Bounds from concavity in the ionic Hubbard model on the two-leg ladder at n = 1

Spin-½ electrons move on an infinite one-dimensional lattice with sites A, B, C and D in each cell. Each cell's bonds, with the far end's cell offset in brackets, are of two types:
  α (legs): A–C, B–D, C–A(1), D–B(1)
  β (rungs): A–B, C–D
Each site has three bonds.

  H = −Σ_bonds t T_ij + Σ_sites [(U/2) q_i² + ε q_i],

with T_ij = Σ_σ (c†_iσ c_jσ + h.c.) and q_i = n_i − 1. Here t = 1 and U = 16; ε = 1 on A and D; ε = −1 on B and C. There is n = 1 electron per site, and e is the ground-state energy per site. Let x = 1 be the size of ε. What do energy bounds at other values of x prove about w = ⟨∂H/∂x⟩ per site, in any ground state at x = 1?

Bounds on e and w are rounded outwards (lower ones down, upper ones up). Gaps come from the printed numbers.

Here w = 0.5⟨q_i on A and D⟩ − 0.5⟨q_i on B and C⟩, averaged over equivalent terms. The ground state at x = 1 is a trial state at any other x, so e(x) ≤ e(1) + (x − 1)w. A lower bound at a larger x therefore limits w from below, and one at a smaller x from above.

Lower bounds come from Anderson's argument. In a symmetry-averaged state equivalent terms have equal means, so one cell of H − μ Σ q_i has the same mean as any cluster operator h with the same total coefficient for each type of term. That mean is at least the lowest level of h over all particle numbers. The equivalent sites are A ~ D and B ~ C. The coefficients are optimized on the sites A0 C0 D0 A1, and then on A0 B0 C0 D0 A1 B1 C1 D1, there with T_ij and S_i·S_j allowed on further pairs (S_i the spin at i), in 11 s a point. Sites are named by position, so B1 is site B of cell 1. Upper bounds are from matrix-product states of bond dimension up to 56. The gap between the two is given relative to the energy that the upper bound gains over uncorrelated sites, filled at random so as to minimize just the on-site terms. These have energy 0.

At x = 1, with sites numbered from 1 as listed, the coefficients on four sites, at μ = −2, round to
  h = −4(T_12 + T_24)/2 − 2 T_23 + 10.67(q_1² + q_4²)/2 + 5.33 q_3² + 16 q_2² + 4(q_1 + q_4)/2 + 2 q_3 + 2 q_2.
With 0, 1, 2, … electrons the lowest levels are about 24.00, 8.97, 4.12, 1.18, −1.488, 5.18, 12.12, 20.97, 40.00. The proved minimum gives e ≥ −1.4881/4 ≥ −0.3721.

At x = 2, the coefficients on four sites, at μ = −4, round to
  h = −4(T_12 + T_24)/2 − 2 T_23 + 10.67(q_1² + q_4²)/2 + 5.33 q_3² + 16 q_2² + 8(q_1 + q_4)/2 + 4 q_3 + 4 q_2.
The levels are about 16.00, 2.97, 0.12, −0.82, −1.488, 7.18, 16.12, 26.97, 48.00. The proved minimum gives e ≥ −1.4881/4 ≥ −0.3721.

The table's other lower bounds, including all those on 8 sites, come from separate certificates that are not shown. Unless stated otherwise, what follows uses the better lower bound in each row.
x | lower bound, 4 sites | lower bound, 8 sites | upper bound | gap
0 | −0.3721 | −0.2402 | – | –
0.25 | −0.3721 | −0.2404 | – | –
0.5 | −0.3721 | −0.2410 | −0.2309 | 4.4%
0.75 | −0.3721 | −0.2421 | – | –
1 | −0.3721 | −0.2436 | −0.2333 | 4.4%
1.5 | −0.3721 | −0.2480 | – | –
2 | −0.3721 | −0.2544 | −0.2432 | 4.6%
3 | −0.3765 | −0.2744 | – | –
4 | −0.4023 | −0.3076 | – | –

The chords from x = 1 are:
  to 0: w ≤ (−0.2333 + 0.2402) ≤ 0.007
  to 0.25: w ≤ (−0.2333 + 0.2404)/0.75 ≤ 0.010
  to 0.5: w ≤ (−0.2333 + 0.2410)/0.5 ≤ 0.016
  to 0.75: w ≤ (−0.2333 + 0.2421)/0.25 ≤ 0.036
  to 1.5: w ≥ (−0.2480 + 0.2333)/0.5 ≥ −0.030
  to 2: w ≥ (−0.2544 + 0.2333) ≥ −0.022
  to 3: w ≥ (−0.2744 + 0.2333)/2 ≥ −0.021
  to 4: w ≥ (−0.3076 + 0.2333)/3 ≥ −0.025
So −0.021 ≤ w ≤ 0.007, from x = 3 and 0. The trial state has −0.006 (uncertified). With four sites the range is −0.057 to 0.139. The short chord to 1.5 is not the best, and over so small a step the gap 0.0103 amounts to 0.021 in w.

At x = 0.5 the best chords go to 2 and 0: w ≥ (−0.2544 + 0.2309)/1.5 ≥ −0.016 and w ≤ (−0.2309 + 0.2402)/0.5 ≤ 0.019, against −0.003 in the trial state.
At x = 2 the best chords go to 3 and 0.25: w ≥ (−0.2744 + 0.2432) ≥ −0.032 and w ≤ (−0.2432 + 0.2404)/1.75 ≤ −0.001, against −0.014 in the trial state.
These two ranges overlap, so they do not prove that w changes at all. Concavity also fills in the table: e(1.25) is at least the average of −0.2436 and −0.2480, so at least −0.2458, and at most −0.2333 + 0.25 × (0.007) ≤ −0.2315.